Sharing out the kinetic energy in H₅⁴⁺ as a piece of the body-centred cubic lattice

Nuclei 1–5, each of charge 1, are fixed at (0,0,1), (0,2,1), (1,1,0), (2,0,1) and (2,2,1), in units of 2/√3. An electron in ℝ³, at distances r₁, …, r₅ from them, has H = −½Δ − 1/r₁ − … − 1/r₅ in atomic units. How well do fragments of fewer than 5 nuclei bound its ground energy E from below?

Bounds are rounded outwards (lower ones down, upper ones up). Gaps, and the percentages of them closed, come from the printed bounds.

The point group C₄v makes the sites within {1,2,4,5} equivalent. The distances are
site | to 1 | to 2 | to 3 | to 4 | to 5
1 | 0 | 2.31 | 2 | 2.31 | 3.27
3 | 2 | 2 | 0 | 2 | 2

If H is an average of Hamiltonians with charges on fewer sites, E is at least the average of their ground energies, since H's ground state is a trial state for each of these fragments. If each fragment's weight is shared among its images under C₄v, it's enough to match the total charges 4 on {1,2,4,5} and 1 on {3}. Single atoms do best with charge 5 each and the weights 4/5 and 1/5, which gives E ≥ −12.5. For more sites, a search with linear programs picks weights, and charges in steps of 0.5. Pairs are certified in spheroidal coordinates, larger fragments by Birman–Schwinger.

With nearest-neighbour pairs:
−½Δ − 4/r₁ − 1/r₃ (sites 2 apart) ≥ −8.501, weight 1
Its images average to H, so E ≥ −8.501.

With all pairs:
−½Δ − 2.5/r₁ − 2.5/r₃ (sites 2 apart) ≥ −4.528, weight 2/5
−½Δ − 2.5/r₁ − 2.5/r₅ (sites 3.27 apart) ≥ −3.905, weight 3/5
The charges add up: (2/5)(2.5) + (3/5)(5) = 4 on {1,2,4,5}; (2/5)(2.5) = 1 on {3}. So E ≥ −(2/5)(4.528) − (3/5)(3.905) ≥ −4.155.

With triples:
−½Δ − 1.5/r₁ − 1.5/r₂ − 1.5/r₄ (sites 2.31, 2.31, 3.27 apart) ≥ −2.563, weight 1/3
−½Δ − 1.5/r₁ − 1.5/r₃ − 1.5/r₅ (sites 2, 3.27, 2 apart) ≥ −2.754, weight 1/6
−½Δ − 2/r₁ − 1.5/r₃ − 2/r₅ ≥ −3.539, weight 1/2
The charges add up: (1/3)(4.5) + (1/6)(3) + (1/2)(4) = 4 on {1,2,4,5}; (1/6)(1.5) + (1/2)(1.5) = 1 on {3}. So E ≥ −(1/3)(2.563) − (1/6)(2.754) − (1/2)(3.539) ≥ −3.083.

With quadruples:
−½Δ − 1/r₁ − 1/r₂ − 1/r₃ − 1/r₄ (sites 2.31, 2, 2.31, 2, 3.27, 2 apart) ≥ −2.158, weight 1/2
−½Δ − 1.5/r₁ − 1.5/r₂ − 1.5/r₃ − 1.5/r₄ ≥ −3.631, weight 1/3
−½Δ − 1.5/r₁ − 1.5/r₂ − 1.5/r₄ − 1.5/r₅ (sites 2.31, 2.31, 3.27, 3.27, 2.31, 2.31 apart) ≥ −3.227, weight 1/6
The charges add up: (1/2)(3) + (1/3)(4.5) + (1/6)(6) = 4 on {1,2,4,5}; (1/2)(1) + (1/3)(1.5) = 1 on {3}. So E ≥ −(1/2)(2.158) − (1/3)(3.631) − (1/6)(3.227) ≥ −2.828.

All 5 nuclei together, with 17 Sturmian shells each, give −2.6601 ≤ E ≤ −2.6586 in 3.6 s. Gaps are measured from −2.6586.
fragments | site sets tried | lower | gap/(−E) | previous gap closed | added time
atoms | 2 | −12.5 | 370% | – | –
nearest-neighbour pairs | 1 | −8.501 | 220% | 41% | 0.2 s
all pairs | 3 | −4.155 | 56% | 74% | 0.1 s
triples | 3 | −3.083 | 16% | 72% | 13 s
quadruples | 2 | −2.828 | 6.4% | 60% | 5.6 s

By weight, the chosen pairs are 2.76 apart, against 2.38 over all 10 pairs. Searching again without one pair and its equivalents takes −4.155 to −5.117 for {1,3} and −4.389 for {1,5}. The pair bound lets each fragment choose its own state, with these uncertified moments:
state | ⟨−½Δ⟩ | ⟨1/r⟩ at 1,2,4,5 | ⟨1/r⟩ at 3
{1,3}, charges 2.5, 2.5 | 2.76 | 1.46 | 1.46
{1,5}, charges 2.5, 2.5 | 3.05 | 1.39 | –
all 5 | 0.64 | 0.594 | 0.928
On average they pay 2.93 of kinetic energy for 7.09 of attraction, where the real state pays 0.64 for 3.3.

The nuclei repel by at least 4.344, so the −4.155 from all pairs, unlike the atoms' bound, puts this geometry above −0.5, the energy of hydrogen and 4 distant bare nuclei.